Josephson array at offset charge 1/4 on the zigzag chain: moment bootstrap

On the infinite zigzag chain (short bonds join i to i + 1, and long bonds i to i + 2), each site has a phase θ and an integer charge n = −i∂/∂θ. A site has 2 short bonds and 2 long bonds. With ν = n − 1/4 and θ_ij = θ_i − θ_j,
H = ½ Σ ν_i² − ½ Σ_short cos θ_ij − ¼ Σ_long cos θ_ij.
Bound the ground-state energy per site, e.

Bounds and proved ranges are rounded outwards (lower ends down, upper ends up). Gaps come from the rounded bounds.

A first lower bound is an uncertainty relation. Let C + iS = ½ Σ_short exp i(θ − θ_j) + ¼ Σ_long exp i(θ − θ_j) around a site, so that C² + S² ≤ 9/4. For A = ν − i(1/2)S, A†A ≥ 0 reads ν² ≥ ½C − ¼S². A site's energy is at least ½ν² − ½C ≥ (1/8)C² − ¼C − 9/32, so e ≥ −13/32. Using instead ν² ≥ 1/16 and C ≤ 3/2 gives −23/32.

Trial states give the upper bounds −0.2046 from a mean-field product with ⟨n⟩ = 0.24 and |⟨exp iθ⟩| = 0.76; −0.2214 from a product of clusters of 4 sites; −0.2299, −0.2360, −0.2366 and −0.2368 from matrix-product states of bond dimension 2, 4, 8 and 12.

The bootstrap works with the moments of a large periodic lattice's ground state, which stays a ground state when averaged over the space group, complex conjugation and the global phase. Let 1 be a neighbour of site 0 across a short bond and 2 be a neighbour across a long bond, with a prime for another such neighbour, and average over the choices. Products are Weyl-ordered. Then
e = ½⟨ν²⟩ − ½⟨cos(θ₀ − θ₁)⟩ − ¼⟨cos(θ₀ − θ₂)⟩.
Minimizing this under constraints that the ground state obeys gives a lower bound. For any operators O, the matrix ⟨O†O′⟩ is positive (positivity), and ⟨[H, O]⟩ = 0 (stationarity). As no O can lower the energy, the matrix G(O, O′) = ½⟨O†[H, O′] + O′†[H, O]⟩ is positive too (stability). For example,
⟨[H, ν₀ exp i(θ₀ − θ₁)]⟩ = −1/4 − ¼⟨cos(θ₁ − θ₁′)⟩ − ¼⟨cos(θ₁ − θ₂)⟩ − ⟨ν₀ν₁ cos(θ₀ − θ₁)⟩ + ⟨ν₀² cos(θ₀ − θ₁)⟩ + ¼⟨cos(2θ₀ − 2θ₁)⟩ + ¼⟨cos(2θ₀ − θ₁ − θ₁′)⟩ + ¼⟨cos(2θ₀ − θ₁ − θ₂)⟩ = 0
⟨[H, ν₀ exp i(θ₀ − θ₂)]⟩ = −1/8 − ½⟨cos(θ₁ − θ₂)⟩ − (1/8)⟨cos(θ₂ − θ₂′)⟩ − ⟨ν₀ν₂ cos(θ₀ − θ₂)⟩ + ⟨ν₀² cos(θ₀ − θ₂)⟩ + (1/8)⟨cos(2θ₀ − 2θ₂)⟩ + ½⟨cos(2θ₀ − θ₁ − θ₂)⟩ + (1/8)⟨cos(2θ₀ − θ₂ − θ₂′)⟩ = 0
G(exp(iθ), exp(iθ)) = 1/2 + ⟨ν⟩
G(exp(−iθ), exp(−iθ)) = 1/2 − ⟨ν⟩
G(exp i(θ₀ − θ₁), exp i(θ₀ − θ₁)) = 1

The first rung is positivity for the operators 1, ν₀, and ν_j and exp ±iθ_0j for the 4 neighbours j of site 0. Later rungs add stationarity and stability, which grow with the moments in use, and these groups of operators (not counting any that the first rung has):
phases (29 operators): exp iθ within seven steps
far (42 operators): ν and exp iθ_ij on bonds with an end within two steps
two-step (20 operators): exp iθ_ik for two-step paths ijk that contain site 0
doubles (44 operators): exp 2iθ_ij on bonds at site 0, and exp ±i(θ_ji + θ_jk) for paths ijk that contain site 0
kicks (52 operators): exp iθ_i times 1, ν_i, ν_j or exp iθ_ij, and adjoints, on the same bonds
currents (16 operators): ν_i exp ±iθ_ij there
integers: ⟨O†N(N − 1)O′⟩ is positive for phase factors O, as N = n₀ or n₀ + n_j is a whole number
Each dual certificate is checked in interval arithmetic. Its residual is controlled by a priori bounds from ⟨ν²⟩ ≤ 1.6, which holds because e is at most the energy of n = 0.

Each row keeps the earlier constraints. Where there was a choice, the first column shows the gap that each candidate would leave, and the best was taken. Gaps to −0.2368 are relative to the best trial state's gain over the state n = 0, which is 1/32 + 0.2368 ≈ 0.2681.
gap if added | added | moments | largest matrix | e ≥ | gap | seconds (other candidates excluded)
– | first rung | 23 | 14 | −0.3312 | 35% | 0.02
phases 35%, far 30%, two-step 29%, doubles 18%, kicks 17%, currents 17%, integers 35%, stationarity 35%, stability 35% | kicks | 85 | 26 | −0.2816 | 17% | 0.04
phases 17%, far 13%, two-step 15%, doubles 17%, currents 17%, integers 17%, stationarity 16%, stability 17% | far | 158 | 56 | −0.2729 | 13% | 0.08
phases 13%, two-step 13%, doubles 12%, currents 12%, integers 13%, stationarity 13%, stability 13% | currents | 258 | 72 | −0.2696 | 12% | 0.2
phases 12%, two-step 11%, doubles 7.3%, integers 10%, stationarity 10%, stability 12% | doubles | 624 | 116 | −0.2565 | 7.3% | 0.8
phases 7.3%, two-step 7.1%, integers 7.2%, stationarity 7.1%, stability 7.3% | stationarity | 624 | 116 | −0.2558 | 7.1% | 0.7
phases 7.1%, two-step 6.9%, integers 6.9%, stability 7.1% | two-step | 748 | 130 | −0.2553 | 6.9% | 1
phases 6.9%, integers 6.8%, stability 6.9% | integers | 965 | 130 | −0.2550 | 6.8% | 2
phases 6.8%, stability 6.8% | phases | 1070 | 130 | −0.2550 | 6.8% | 2
– | stability | 1436 | 130 | −0.2550 | 6.8% | 3
The last rung has 98 stationarity equations. Its gap is 11% without currents, 9.3% without far, 8.3% without doubles, 7.0% without stationarity, 6.9% without two-step, 6.9% without integers and still 6.8% without any one of phases, stability or kicks.

Some optimal moments of the first and last rungs follow. They are uncertified, and quantities at an optimum use their unrounded values. Extremizing a moment on the last rung, with the energy held below the best trial state's, proves a range for it. A dash marks a first-rung moment that isn't in e.
moment | first rung | last rung | proved range
⟨ν⟩ | – | −0.01 | −0.14 to 0.16
⟨ν²⟩ | 0.30 | 0.41 | 0.35 to 0.50
⟨cos(θ₀ − θ₁)⟩ | 0.646 | 0.624 | 0.564 to 0.657
⟨cos(θ₀ − θ₂)⟩ | 0.63 | 0.58 | 0.50 to 0.63
⟨ν₀ν₁⟩ | – | −0.10 | −0.17 to −0.05
⟨cos(2θ₀ − 2θ₁)⟩ | – | 0.156 | 0.118 to 0.185
The mean charge ⟨n⟩ = ⟨ν⟩ + 1/4 is strictly between 0 and 1, which excludes a Mott insulator of integer filling. In all, −0.2550 ≤ e ≤ −0.2368. Fitted to the last rung's moments, the operator A ≈ ν₀ + 0.014 − 0.4i Σ_short sin θ_0j − 0.3i Σ_long sin θ_0j + 0.051i Σ_short sin 2θ_0j + 0.053i Σ_long sin 2θ_0j has ⟨A†A⟩ = 0.011 before rounding, against 0.41 for its first term alone, so its square is a nearly tight constraint.

With kicks, far, currents, doubles and stationarity added, at other Josephson couplings:
factor | e ≥ | trial state's e | ⟨ν⟩
1/4 | −0.013 | 0.020 | −0.26 to 0.26
1/2 | −0.064 | −0.035 | −0.24 to 0.24
2 | −0.762 | −0.748 | −0.16 to 0.16
4 | −1.924 | −1.905 | −0.20 to 0.20